Positive operators on two qubits: is (A + B)² ≥ A²?

X, Y, Z are Pauli matrices, and a string is a product of them. Show that A and B are nonnegative, and decide whether (A + B)² ≥ A², as it would be for numbers.
  (a) A = 4 − X₁ + 2Z₁X₂ − 3Z₁Z₂; B = 3 − 2X₁ − 2Y₁Y₂
  (b) A = 6 − X₁ + 3Z₁X₂ − 4Z₁Z₂; B = 5 − 4X₁ + Y₁Y₂
  (c) A = 6 − 3X₁ − Z₁X₂ + 4Z₁Z₂; B = 5 + 2X₁ + 4Y₁Y₂
  (d) A = 6 − 4X₁ + Z₁X₂ − 3Z₁Z₂; B = 2 − X₁ − Y₁Y₂

Bounds are rounded outwards (lower ones down, upper ones up).

(a) A sum Σ aP of mutually anticommuting strings squares to Σ a², so it is at least −√(Σ a²). Splitting the terms into such groups,
  −X₁ + 2Z₁X₂ − 3Z₁Z₂ ≥ −√(1 + 4 + 9) = −√14
and A ≥ 4 − √14 ≥ 0.25. Likewise
  −2X₁ − 2Y₁Y₂ ≥ −√(4 + 4) = −2√2
and B ≥ 3 − 2√2 ≥ 0.17. If A and B commuted, that would settle it. But AB − BA = 4iZ₁Y₂ − 8iY₁X₂ + 12iY₁Z₂.

Anticommuting pairs drop out of the symmetric product: AB + BA = 28 − 22X₁ − 8X₁Z₂ + 12Z₁X₂ − 12X₁X₂ − 18Z₁Z₂ − 16Y₁Y₂, and B² = 17 − 12X₁ − 12Y₁Y₂. The question is whether M = (A + B)² − A² = AB + BA + B² = 45 + 2H is nonnegative, where H = −17X₁ − 4X₁Z₂ + 6Z₁X₂ − 6X₁X₂ − 9Z₁Z₂ − 14Y₁Y₂.

Take the state (unnormalized, with Z = 1 on ↑):
  5|↑↑⟩ + 4|↑↓⟩ + 6|↓↑⟩ + 3|↓↓⟩ on sites 1 and 2, with ⟨X₁⟩ = 42/43, ⟨X₁X₂⟩ = 39/43, ⟨X₁Z₂⟩ = 18/43, ⟨Y₁Y₂⟩ = 9/43, ⟨Z₁X₂⟩ = 2/43, ⟨Z₁Z₂⟩ = −9/43
This gives ⟨H⟩ = −17·(42/43) − 4·(18/43) + 6·(2/43) − 6·(39/43) − 9·(−9/43) − 14·(9/43) = −1053/43 ≤ −24.4883. Then ⟨M⟩ = 45 + 2·(−1053/43) = −171/43 ≤ −3.9767, so the inequality is false. M's least eigenvalue (uncertified) is about −4.013.

(b) Grouping the terms,
  −X₁ + 3Z₁X₂ − 4Z₁Z₂ ≥ −√(1 + 9 + 16) = −√26
and A ≥ 6 − √26 ≥ 0.90. Likewise
  −4X₁ + Y₁Y₂ ≥ −√(16 + 1) = −√17
and B ≥ 5 − √17 ≥ 0.87. But AB − BA = −2iZ₁Y₂ − 24iY₁X₂ + 32iY₁Z₂.

Now AB + BA = 68 − 58X₁ + 6X₁Z₂ + 30Z₁X₂ + 8X₁X₂ − 40Z₁Z₂ + 12Y₁Y₂, and B² = 42 − 40X₁ + 10Y₁Y₂. The question is whether M = AB + BA + B² = 110 + 2H is nonnegative, where H = −49X₁ + 3X₁Z₂ + 15Z₁X₂ + 4X₁X₂ − 20Z₁Z₂ + 11Y₁Y₂.

Take the state:
  2|↑↑⟩ − 4|↑↓⟩ + |↓↑⟩ − 5|↓↓⟩ on sites 1 and 2, with ⟨X₁⟩ = 22/23, ⟨X₁X₂⟩ = −14/23, ⟨X₁Z₂⟩ = −18/23, ⟨Y₁Y₂⟩ = ⟨Z₁Z₂⟩ = 6/23, ⟨Z₁X₂⟩ = −3/23
This gives ⟨H⟩ = −49·(22/23) + 3·(−18/23) + 15·(−3/23) + 4·(−14/23) − 20·(6/23) + 11·(6/23) = −1287/23 ≤ −55.9565. Then ⟨M⟩ = 110 + 2·(−1287/23) = −44/23 ≤ −1.9130, so the inequality is false. M's least eigenvalue is about −1.922.

(c) Grouping the terms,
  −3X₁ − Z₁X₂ + 4Z₁Z₂ ≥ −√(9 + 1 + 16) = −√26
and A ≥ 6 − √26 ≥ 0.90. Likewise
  2X₁ + 4Y₁Y₂ ≥ −√(4 + 16) = −2√5
and B ≥ 5 − 2√5 ≥ 0.52. But AB − BA = −24iZ₁Y₂ − 4iY₁X₂ + 16iY₁Z₂.

Now AB + BA = 48 − 6X₁ − 8X₁Z₂ − 10Z₁X₂ − 32X₁X₂ + 40Z₁Z₂ + 48Y₁Y₂, and B² = 45 + 20X₁ + 40Y₁Y₂. The question is whether M = AB + BA + B² = 93 + 2H is nonnegative, where H = 7X₁ − 4X₁Z₂ − 5Z₁X₂ − 16X₁X₂ + 20Z₁Z₂ + 44Y₁Y₂.

Take the state:
  |↑↑⟩ + 7|↑↓⟩ − 7|↓↑⟩ on sites 1 and 2, with ⟨X₁⟩ = ⟨X₁Z₂⟩ = −14/99, ⟨X₁X₂⟩ = ⟨Y₁Y₂⟩ = −98/99, ⟨Z₁X₂⟩ = 14/99, ⟨Z₁Z₂⟩ = −97/99
This gives ⟨H⟩ = 7·(−14/99) − 4·(−14/99) − 5·(14/99) − 16·(−98/99) + 20·(−97/99) + 44·(−98/99) = −436/9 ≤ −48.4444. Then ⟨M⟩ = 93 + 2·(−436/9) = −35/9 ≤ −3.8888, so the inequality is false. M's least eigenvalue is about −4.002.

(d) Grouping the terms,
  −4X₁ + Z₁X₂ − 3Z₁Z₂ ≥ −√(16 + 1 + 9) = −√26
and A ≥ 6 − √26 ≥ 0.90. Likewise
  −X₁ − Y₁Y₂ ≥ −√(1 + 1) = −√2
and B ≥ 2 − √2 ≥ 0.58. But AB − BA = 8iZ₁Y₂ − 2iY₁X₂ + 6iY₁Z₂.

Now AB + BA = 32 − 28X₁ − 2X₁Z₂ + 4Z₁X₂ − 6X₁X₂ − 12Z₁Z₂ − 12Y₁Y₂, and B² = 6 − 4X₁ − 4Y₁Y₂. The question is whether M = AB + BA + B² = 38 + 2H is nonnegative, where H = −16X₁ − X₁Z₂ + 2Z₁X₂ − 3X₁X₂ − 6Z₁Z₂ − 8Y₁Y₂.

Take the state:
  7|↑↑⟩ + 5|↑↓⟩ + 7|↓↑⟩ + 4|↓↓⟩ on sites 1 and 2, with ⟨X₁⟩ = 138/139, ⟨X₁X₂⟩ = 126/139, ⟨X₁Z₂⟩ = 58/139, ⟨Y₁Y₂⟩ = ⟨Z₁X₂⟩ = 14/139, ⟨Z₁Z₂⟩ = −9/139
This gives ⟨H⟩ = −16·(138/139) − 58/139 + 2·(14/139) − 3·(126/139) − 6·(−9/139) − 8·(14/139) = −2674/139 ≤ −19.2374. Then ⟨M⟩ = 38 + 2·(−2674/139) = −66/139 ≤ −0.4748, so the inequality is false. M's least eigenvalue is about −0.500.